Certifying the spin gap of a C₁₁H₁₁ radical with one square in the extended Hubbard model

The molecule is C₁₁H₁₁, with the SMILES [CH2]C=C1C(=C)C(=CC=C)C1=C. Its 11 carbons, numbered in that order, have one π orbital each, and the 11 bonds are 1–2–3–4–5, 6–7–8–9, 10–11, 3–10, 4–6 and 6–10. The Hamiltonian is H = −t Σ hᵢⱼ + U Σ nᵢ↑nᵢ↓ + V Σ (nᵢ − 1)(nⱼ − 1), where hᵢⱼ = Σσ (c†ᵢσ cⱼσ + h.c.) hops along a bond. Here t = 1, U = 6 and V = 1.5 on the bonds, so energies are in units of t.

For 11 π electrons in this finite lattice model, E(S) is the lowest energy with total spin S. Which spin lies lowest, and by how much?

Bounds are rounded outwards (lower ones down, upper ones up). Gaps and percentages come from the rounded numbers.

The Hückel levels are ±2.454, ±1.558, ±1.162, ±1, ±0.450 and 0, so 11 free electrons leave an open shell, with one in the orbital at 0. That level is spanned by |1⟩ − |3⟩ + |5⟩ + |11⟩. Atoms 1, 3, 5, 6, 8 and 11 form one sublattice, against five in the other, so Ovchinnikov's rule suggests S = 1/2. The table has the first four of the six possible spins.

S | multiplets | free electrons | E(S) ≤ (Lanczos vector)
1/2 | 104,544 | −13.25 | −5.495
3/2 | 81,675 | −12.35 | −5.147
5/2 | 24,200 | −10.35 | −4.296
7/2 | 2,904 | −8.02 | −3.284

The trial states suggest Δ = E(3/2) − E(1/2) ≈ 0.348, but a positive lower bound on Δ needs a lower bound on E(3/2) above −5.495. We minimize ⟨H⟩ over moments for which ⟨A†B⟩ is a positive semidefinite matrix, and verify the dual solution in interval arithmetic. The sector enters as ⟨A†Z⟩ = 0 for Z = Σnᵢ − 11 and the total Sᶻ − S and S⁺, which annihilate a multiplet's top state. Moments are averaged over particle–hole conjugation and the symmetry (4↔10, 5↔11). Rung 0 draws A and B from 1, cᵢσ, nᵢ, nᵢ↑nᵢ↓, cᵢ↑cᵢ↓ and the spins Sᵢ, and each later rung adds a family, all together with adjoints, spin-rotated images and i ↔ j.

rung | added | moments | seconds | E(1/2) ≥ | E(3/2) ≥ | Δ ≥ | Δ ≤
0 | – | 328 and 328 | 0.2 | −13.248 | −12.347 | −6.852 | 8.101
1 | nᵢ↓cᵢ↑ on the 11 atoms | 443 and 443 | 0.3 | −8.244 | −7.749 | −2.254 | 3.097
2 | c†ᵢσ cⱼσ′ and cᵢσ cⱼσ′ on the 11 bonds | 1004 and 1004 | 2.4 | −6.497 | −5.980 | −0.485 | 1.350
3 | Sᶻᵢcⱼ↑ + S⁻ᵢcⱼ↓ on the 11 bonds | 1349 and 1349 | 4.4 | −6.059 | −5.666 | −0.171 | 0.912
4 | nᵢcⱼ↑ on the 11 bonds | 1890 and 1890 | 11 | −5.946 | −5.526 | −0.031 | 0.799
5 | c†ⱼ↓cᵢ↑cᵢ↓ on the 11 bonds | 2616 and 2616 | 27 | −5.838 | −5.452 | 0.043 | 0.691
6 | Sᶻᵢcₖ↑ + S⁻ᵢcₖ↓ on the 13 pairs i, k two bonds apart | 3728 and 3728 | 56 | −5.747 | −5.379 | 0.116 | 0.600

Rung 5 is the first to prove Δ > 0, and the last bracket is 139% as wide as the expected gap. For the other spins, rung 2 without the condition on S⁺ gives E(S) ≥ −5.050 for all S ≥ 5/2. So the ground state is a doublet, as the sublattice count suggested, and these bounds put every other spin at least 0.116 higher. The differences of each rung's two lower bounds, 0.495, 0.517, 0.393, 0.420, 0.386 and 0.368 from rung 1 on, are only estimates. At rung 4, a rotation-invariant mixture with only ⟨S²⟩ ≥ 15/4 has 910 moments and gives E(3/2) ≥ −6.006, a loss of 0.480. Keeping Sᶻ = 3/2 but dropping the condition on S⁺ gives −5.528, a loss of 0.002.

Some uncertified moments at rung 6, beside the symmetry-averaged trial states', are:

moment | S = 1/2, optimum | S = 1/2, trial | S = 3/2, optimum | S = 3/2, trial
⟨Sᶻ₁⟩ | 0.173 | 0.200 | 0.257 | 0.250
⟨Sᶻ₂⟩ | −0.069 | −0.105 | −0.061 | −0.125
⟨Sᶻ₃⟩ | 0.156 | 0.223 | 0.208 | 0.273
⟨Sᶻ₄⟩ | −0.070 | −0.103 | −0.057 | −0.130
⟨Sᶻ₅⟩ | 0.168 | 0.199 | 0.283 | 0.296
⟨Sᶻ₆⟩ | 0.054 | 0.083 | 0.177 | 0.260
⟨Sᶻ₇⟩ | −0.026 | −0.075 | 0.162 | 0.178
⟨Sᶻ₈⟩ | 0.014 | 0.036 | −0.008 | −0.030
⟨h₁₂⟩ | 1.082 | 1.131 | 0.999 | 1.085
⟨h₂₃⟩ | 0.823 | 0.749 | 0.860 | 0.799
⟨h₃₄⟩ | 0.703 | 0.650 | 0.648 | 0.594
⟨h₄₅⟩ | 1.061 | 1.094 | 0.932 | 0.989
⟨h₄₆⟩ | 0.619 | 0.546 | 0.739 | 0.712
⟨h₆₇⟩ | 1.076 | 1.085 | 0.661 | 0.462
⟨h₇₈⟩ | 0.752 | 0.667 | 0.999 | 1.065
⟨h₈₉⟩ | 1.142 | 1.201 | 0.829 | 0.773
electrons per orbital at −1.000 | 1.639 | 1.623 | 1.565 | 1.580
electrons per orbital at −0.450 | 1.446 | 1.462 | 1.142 | 1.084
electrons per orbital at 0.000 | 1.000 | 1.000 | 1.000 | 1.000
electrons per orbital at 0.450 | 0.554 | 0.538 | 0.858 | 0.916
electrons per orbital at 1.000 | 0.361 | 0.377 | 0.435 | 0.420

For other values of V the first rungs give these lower bounds on Δ.

V | E(1/2) ≤ | E(3/2) ≤ | difference | rung 1 | rung 2 | rung 3 | rung 4
0 | −4.482 | −4.213 | 0.269 | −0.564 | −0.437 | −0.002 | 0.025
0.75 | −4.939 | −4.636 | 0.303 | −1.222 | −0.445 | −0.064 | 0.026
3 | −7.324 | −6.688 | 0.636 | −6.610 | −1.457 | −1.456 | −0.875
6 | −31.673 | −25.650 | 6.023 | −4.845 | 2.097 | 2.101 | 4.060